Positive kernels for the spin-1 chain with Heisenberg couplings (1/3)^(r − 1) and short-range biquadratic bonds

Each site n ∈ ℤ has a spin Sₙ of length 1 (ħ = 1), and

H = Σₙ Σᵣ J(r) Sₙ·Sₙ₊ᵣ + Σₙ [−0.5 (Sₙ·Sₙ₊₁)²],

with J(r) = (1/3)^(r − 1) for every r ≥ 1. Bound the ground-state energy per site, e, with no cut-off on the range.

Bounds are rounded outwards (lower ones down, upper ones up), and each term of a lower bound, such as the self-energy, is rounded down. Gaps and percentages come from the printed numbers.

For a block of ℓ adjacent spins with total spin T, let Q(ℓ) = T² ≥ 0. Summed over positions, it holds each pair at distance r < ℓ with weight 2(ℓ − r), and each Sₙ² with weight ℓ. Since J = 1, 1/3, 1/9, 1/27, 1/81, 1/243, … is convex, the numbers a(ℓ) = [J(ℓ − 1) − 2J(ℓ) + J(ℓ + 1)]/2 are positive: a(4) = 2/81, a(5) = 2/243, a(6) = 2/729, a(7) = 2/2187, …. Per site, the sum of a(ℓ)Q(ℓ) over ℓ ≥ 4 is ½G(0) Sₙ² + Σᵣ G(r) Sₙ·Sₙ₊ᵣ, where G equals J for r ≥ 3 and continues inwards along a straight line, G(2) = 5/27, G(1) = 7/27 and G(0) = 1/3. G is called a positive kernel because this operator is nonnegative.

Taking that operator out of H leaves J − G = 20/27 at r = 1 and 4/27 at r = 2, the short-range terms, and the self-energy −(1/6) Sₙ² = −1/3. Apart from that constant, this is the sum of the translates of

K = (10/27) (S₁·S₂ + S₂·S₃) + (4/27) S₁·S₃ − (1/4) [(S₁·S₂)² + (S₂·S₃)²],

and so at least K's lowest level per site. The sectors of K begin at −25/18 ≈ −1.389 for total spin 0 (1 multiplet), −(88 + 9√21)/54 ≈ −2.3934 for 1 (3), −13/18 ≈ −0.722 for 2 (2) and 7/18 ≈ 0.389 for 3 (1). So e ≥ −2.3934 − 0.3334 = −2.7268.

A matrix-product state of bond dimension 24, with blocks of over 49 spins bounded piecewise by Cauchy–Schwarz, gives e ≤ −2.477. It has ⟨Q(4)⟩ = 1.75, ⟨Q(5)⟩ = 2.20, ⟨Q(6)⟩ = 1.93, ⟨Q(7)⟩ = 2.28 and ⟨Q(12)⟩ = 2.23. Its Σ a(ℓ)⟨Q(ℓ)⟩ over 4 ≤ ℓ ≤ 49 is 0.070, which is 28% of the gap from −2.477 down to −2.7268.

Using only blocks with ℓ ≥ 6 gives G(0), …, G(4) ≈ 0.0535, 0.0453, 0.0370, 0.0288, 0.02058, so J − G ≈ 0.9547, 0.2963, 0.0823, 0.0165. Sharing each remaining term unevenly among its copies on five spins gives

K = 0.1 S₁·S₂ + 0.37735 S₂·S₃ + 0.37735 S₃·S₄ + 0.1 S₄·S₅ + 0.2963 S₂·S₄ + 0.04115 S₁·S₄ + 0.04115 S₂·S₅ + 0.0165 S₁·S₅ − 0.1 (S₁·S₂)² − 0.15 (S₂·S₃)² − 0.15 (S₃·S₄)² − 0.1 (S₄·S₅)².

The lowest sectors of K begin at −2.213 for total spin 0, −2.5233 for 1, −2.064 for 2 and −1.754 for 3. So e ≥ −2.5233 − 0.0535 (self-energy) − 0.0002 (rounding of the couplings) = −2.577.

Below, couplings that fit in a cluster are bounded by minimizing over density matrices with equal left and right marginals. The longer ones are each set to their least value, −2 J(r), or absorbed in a kernel that equals J at those distances. It is the straight line, or an optimized one that may hold any squares of weighted sums of 25 adjacent spins. A gap is the distance to −2.477 as a fraction of that bound's depth below the infinite-temperature energy of −2/3.

spins | ΣJ beyond the cluster | bond by bond | gap | straight line | gap | optimized | gap | its time
3 | 0.17 | −2.943 | 26% | −2.7268 | 14% | −2.705 | 13% | 0.07 s
4 | 0.056 | −2.875 | 22% | −2.7268 | 14% | −2.705 | 13% | 0.1 s
5 | 0.019 | −2.600 | 6.8% | −2.575 | 5.4% | −2.572 | 5.2% | 0.09 s
6 | 0.0062 | −2.591 | 6.3% | −2.575 | 5.4% | −2.572 | 5.2% | 0.2 s
7 | 0.0021 | −2.532 | 3.0% | −2.529 | 2.9% | −2.529 | 2.9% | 3 s

Altogether −2.529 ≤ e ≤ −2.477. The lower bound comes from the table's optimized entry for seven spins, by a separate certificate that is not printed. On seven spins the treatment of the far bonds hardly matters. The kernels there, and the uncertified means of Sₙ·Sₙ₊ᵣ, are:

r | J | straight-line G | optimized G | mean with the optimized G | in the trial state
0 | – | 0.0078 | 0.0088 | – | –
1 | 1.0 | 0.0069 | 0.0082 | −1.315 | −1.288
2 | 0.33 | 0.0059 | 0.0072 | 0.665 | 0.629
3 | 0.11 | 0.0050 | 0.0061 | −0.616 | −0.517
4 | 0.037 | 0.0041 | 0.0049 | 0.532 | 0.398
5 | 0.012 | 0.0032 | 0.0037 | −0.616 | −0.355
6 | 0.0041 | 0.0023 | 0.0025 | 0.665 | 0.303